Exact dimer ground states of the spin-(½, ½, 5/2, 5/2) orthogonal-dimer chain

Each cell n ∈ ℤ has spins aₙ, bₙ, cₙ and dₙ of lengths ½, ½, 5/2 and 5/2 (ħ = 1), in that order. With Tₙ = aₙ + bₙ and Uₙ = cₙ + dₙ,

H = D + λV, D = Σₙ [0.5 Tₙ² + 0.5 Uₙ²], V = Σₙ [dₙ·Tₙ₊₁ + cₙ·Tₙ].

Singlets on these dimers have energy 0. Bracket the range −λ₋ ≤ λ ≤ λ₊ in which no state is lower.

Bounds are rounded outwards (lower ones down, upper ones up), but values after ≈ are rounded to the nearest. Percentages come from the printed bounds.

If C is a spin, or a sum of spins, outside a dimer of total spin T, and has length at most ℓ, then −r T²/2 ≤ C·T ≤ ℓ T²/2, with r = 1 for ℓ = ½ and ℓ + 1 otherwise, the triplet being the worst case. H ≥ 0 as long as each dimer's term in D pays for its terms in λV.

For λ > 0, the terms of V, grouped by dimer, obey (dₙ₋₁ + cₙ)·Tₙ ≥ −6 Tₙ²/2, so λ₊ ≥ 1/6. H is also the sum of the translates of

0.5 T₂² + 0.5 U₁² + λ[d₁·T₂ + c₂·T₂],

which on c₁…c₂ first turns negative at |λ| = 0.5212 for total spin ½, 0.2256 for 3/2, 0.3339 for 5/2 and 0.6064 for 7/2 (and no sooner for any other), so λ₊ ≥ 0.225.

Any state with ⟨λV⟩ < 0 wins once |λ| > ⟨D⟩/|⟨V⟩|. Trial states that gained little or nothing are left out. As a product state that repeats every two cells, couple a₁ with b₁ to a singlet, so that ⟨a₁·b₁⟩ = −3/4; couple c₁ + a₂ (spin 3) with d₁ to total spin ½, pointing up, so that ⟨c₁·d₁⟩ = −25/3, ⟨d₁·a₂⟩ = −5/3, ⟨cᶻ₁⟩ = 10/9, ⟨aᶻ₂⟩ = 2/9 and ⟨dᶻ₁⟩ = −5/6; couple b₂ + d₂ (spin 3) with c₂ to total spin ½, pointing up, so that ⟨b₂·c₂⟩ = −5/3, ⟨c₂·d₂⟩ = −25/3, ⟨bᶻ₂⟩ = 2/9, ⟨dᶻ₂⟩ = 10/9 and ⟨cᶻ₂⟩ = −5/6. Per cell this has ⟨D⟩ = 529/648 and ⟨V⟩ = −50/27, so λ₊ ≤ 529/1200 ≈ 0.4408. The best state of a finite run, with singlets elsewhere, gives λ₊ ≤ 0.3398 on c₁…d₂ (total spin 1). Matrix-product states of bond dimension χ give λ₊ ≤ 1.7053/5.2801 ≤ 0.323 (χ = 4), 1.4791/4.9781 ≤ 0.2972 (χ = 8), 1.4198/4.8986 ≤ 0.2899 (χ = 16) and 1.4185/4.9035 ≤ 0.2893 (χ = 32). Sharing each term among its copies in a cluster, equally or optimally, gives these lower bounds on λ₊:

best cluster tried of each length | equal shares | optimized | short of 0.2893 by | time
c₁…c₂ | 0.225 | 0.225 | 22% | 0.05 s
c₁…d₂ | 0.2719 | 0.2719 | 6.0% | 0.4 s
a₁…c₂ | 0.187 | 0.272 | 6.0% | 0.2 s

So 0.272 ≤ λ₊ ≤ 0.2893. The lower bound comes from the row a₁…c₂, and the upper from the state with χ = 32, by separate certificates that are not printed.

For λ < 0, the terms of −V, grouped by dimer, obey −(dₙ₋₁ + cₙ)·Tₙ ≥ −5 Tₙ²/2, so λ₋ ≥ 1/5. H is also the sum of the translates of

0.5 T₂² + 0.5 U₁² + λ[d₁·T₂ + c₂·T₂],

which on c₁…c₂ first turns negative at |λ| = 0.5629 for total spin 5/2, 0.2832 for 7/2, 0.5337 for 9/2 and 0.9716 for 11/2 (and no sooner for any other), so λ₋ ≥ 0.283.

As a product state that repeats every two cells, couple b₁ + c₁ (spin 3) with d₁ to total spin ½, pointing up, so that ⟨b₁·d₁⟩ = −5/3, ⟨c₁·d₁⟩ = −25/3, ⟨bᶻ₁⟩ = 2/9, ⟨cᶻ₁⟩ = 10/9 and ⟨dᶻ₁⟩ = −5/6; likewise b₂ + c₂ with d₂, pointing down; point a₁ up and a₂ down. Per cell this has ⟨D⟩ = 23/18 and ⟨V⟩ = 65/27, so λ₋ ≤ 69/130 ≈ 0.5308. Finite runs give λ₋ ≤ 0.3811 on c₁…d₂ (total spin 1). Matrix-product states give λ₋ ≤ 1.6357/4.4329 ≤ 0.369 (χ = 4), 1.4112/4.1625 ≤ 0.3391 (χ = 8), 1.3615/4.0837 ≤ 0.3334 (χ = 16) and 1.3601/4.0890 ≤ 0.3327 (χ = 32). Clusters give these lower bounds on λ₋:

best cluster tried of each length | equal shares | optimized | short of 0.3327 by | time
c₁…c₂ | 0.283 | 0.283 | 15% | 0.04 s
c₁…d₂ | 0.312 | 0.312 | 6.2% | 0.3 s
b₁…d₂ | 0.312 | 0.312 | 6.2% | 1 s

So 0.312 ≤ λ₋ ≤ 0.3327. The lower bound comes from the row c₁…d₂, and the upper from the state with χ = 32, by separate certificates that are not printed.